Partition function of an Ising spin glass on a bipyramid over an 11-gon

Spins σ = ±1 on sites a to m have H = −ΣJσσ′ over 33 bonds.
J = 1: ab, ac, ad, ae, ag, aj, bc, bm, cd, cm, de, em, fm, gm, hm, im, km, lm
J = −1: af, ah, ai, ak, al, bl, dm, ef, fg, gh, hi, ij, jk, jm, kl
Bound ln Z at kT = 2.

Bounds are rounded outwards (lower ones down, upper ones up), and the gaps between them come from the printed numbers.

As a trial state, keep only the tree ab, ac, ad, ae, af, ag, aj, bl, gh, ij, jk, jm. Correlations multiply along it, with t = tanh(1/2) = 0.4621, so the other bonds' J⟨σσ⟩ are: ah via g, t²; ai via j, t²; ak via j, t²; al via b, t²; bc via a, t²; bm via aj, −t³; cd via a, t²; cm via aj, −t³; de via a, t²; dm via aj, t³; ef via a, t²; em via aj, −t³; fg via a, t²; fm via aj, t³; gm via aj, −t³; hi via gaj, −t⁴; hm via gaj, t⁴; im via j, t²; kl via jab, −t⁴; km via j, t²; lm via baj, t⁴. Gibbs–Bogoliubov adds (11t² − 2t³)/T to 13 ln 2 + 12 ln cosh(1/2), so ln Z ≥ 11.528. Retuning the tree's correlations gives 12.524, with ad moving most, to 0.92.

If a random tree contains each bond with probability ρ, then H is the mean of tree models with couplings J/ρ, and convexity bounds ln Z from above. With the three trees
ad, ae, af, ag, ak, bc, bl, cd, fm, gh, hi, jm
ac, ah, ai, al, bc, bm, de, dm, ef, gm, jk, km
ab, ad, aj, cm, em, fg, gh, hm, ij, im, kl, lm
equally likely, ln Z ≤ 13 ln 2 + 10 ln cosh(3/2) + 2 ln cosh(3/4) ≤ 18.082. Over all 10,759,331 spanning trees, ρ is the effective resistance: about 0.33 on ab, ac, ad, ae, af, ag, ah, ai, aj, ak, al, bm, cm, dm, em, fm, gm, hm, im, jm, km, lm; 418/989 on bc, bl, cd, de, ef, fg, gh, hi, ij, jk, kl. The unrounded values give 17.970.

Any n sites can hold Σρ ≤ n − 1, and within that limit the best ρ evens out |J|/ρ. The densest part is the whole graph, with Σ|J| = 33 for twelve tree bonds. So ln Z ≤ 13 ln 2 + 12 ln cosh(11/8) ≤ 17.937, whatever the signs.

Splitting Z by the relative signs of some spins merges them into one, which feels the sum of their fields. Each line bounds one branch's ln Z with its own best ρ, after any constant ΣJσσ′/T among the merged spins.
a = m: field 2b + 2c + 2e + 2g; 12 ln 2 + 2 ln cosh(5/4) + 4 ln cosh(1) + 5 ln cosh(3/5) ≤ 12.176
a = −m: field 2d − 2f − 2h − 2i + 2j − 2k − 2l; 12 ln 2 + 5 ln cosh(7/5) + 4 ln cosh(1) + 2 ln cosh(3/4) ≤ 14.399
a = m = i: field 2b + 2c + 2e + 2g − h − j; 11 ln 2 + 2 ln cosh(5/4) + 5 ln cosh(1) + 3 ln cosh(2/3) ≤ 11.6875
a = m = −i: field 2b + 2c + 2e + 2g + h + j; 11 ln 2 + 2 ln cosh(5/4) + 5 ln cosh(1) + 3 ln cosh(2/3) ≤ 11.6875
a = −m = i: field 2d − 2f − 3h + j − 2k − 2l; −1 + 11 ln 2 + ln cosh(3/2) + 2 ln cosh(5/4) + 5 ln cosh(1) + 2 ln cosh(3/4) ≤ 11.4370
a = −m = −i: field 2d − 2f − h + 3j − 2k − 2l; 1 + 11 ln 2 + 3 ln cosh(3/2) + 3 ln cosh(1) + 4 ln cosh(3/4) ≤ 13.5254
The table sums Z over these branches and those of further splits, giving each its own retuned tree for the lower bound. The spins are picked greedily for the upper bound, in an untimed search. Gaps are relative to ln Z − 13 ln 2, which by enumeration is 4.036.
spins merged | ln Z ≥ | ln Z ≤ | gap | time
am | 12.816 | 14.502 | 42% | 0.1 s
ami | 12.831 | 13.892 | 26% | 0.2 s
amik | 12.881 | 13.404 | 13% | 0.4 s
amikg | 12.934 | 13.277 | 8.5% | 0.5 s
amikge | 12.969 | 13.208 | 5.9% | 0.9 s
amikgel | 12.991 | 13.150 | 3.9% | 2 s
amikgelc | 13.046 | 13.047 | 0.025% | 0.3 s

Of 22 rings of 3 bonds, 10 are frustrated; of 77 rings of 4 bonds, 36 are frustrated. Enumeration gives the levels −21 (×2), −19 (×2), −17 (×24), −15 (×34), … and ln Z = 13.047. Bethe's choice ρ = 1 gives 12.975, which the bounds already show to be too low. At other temperatures, without branching, ln Z is bounded as follows.
T | tree ≥ | exact | reweighted ≤
8 | 9.13 | 9.27 | 9.71
4 | 9.64 | 10.06 | 11.65
1 | 21.94 | 22.05 | 33.75
1/2 | 42.71 | 42.72 | 66.70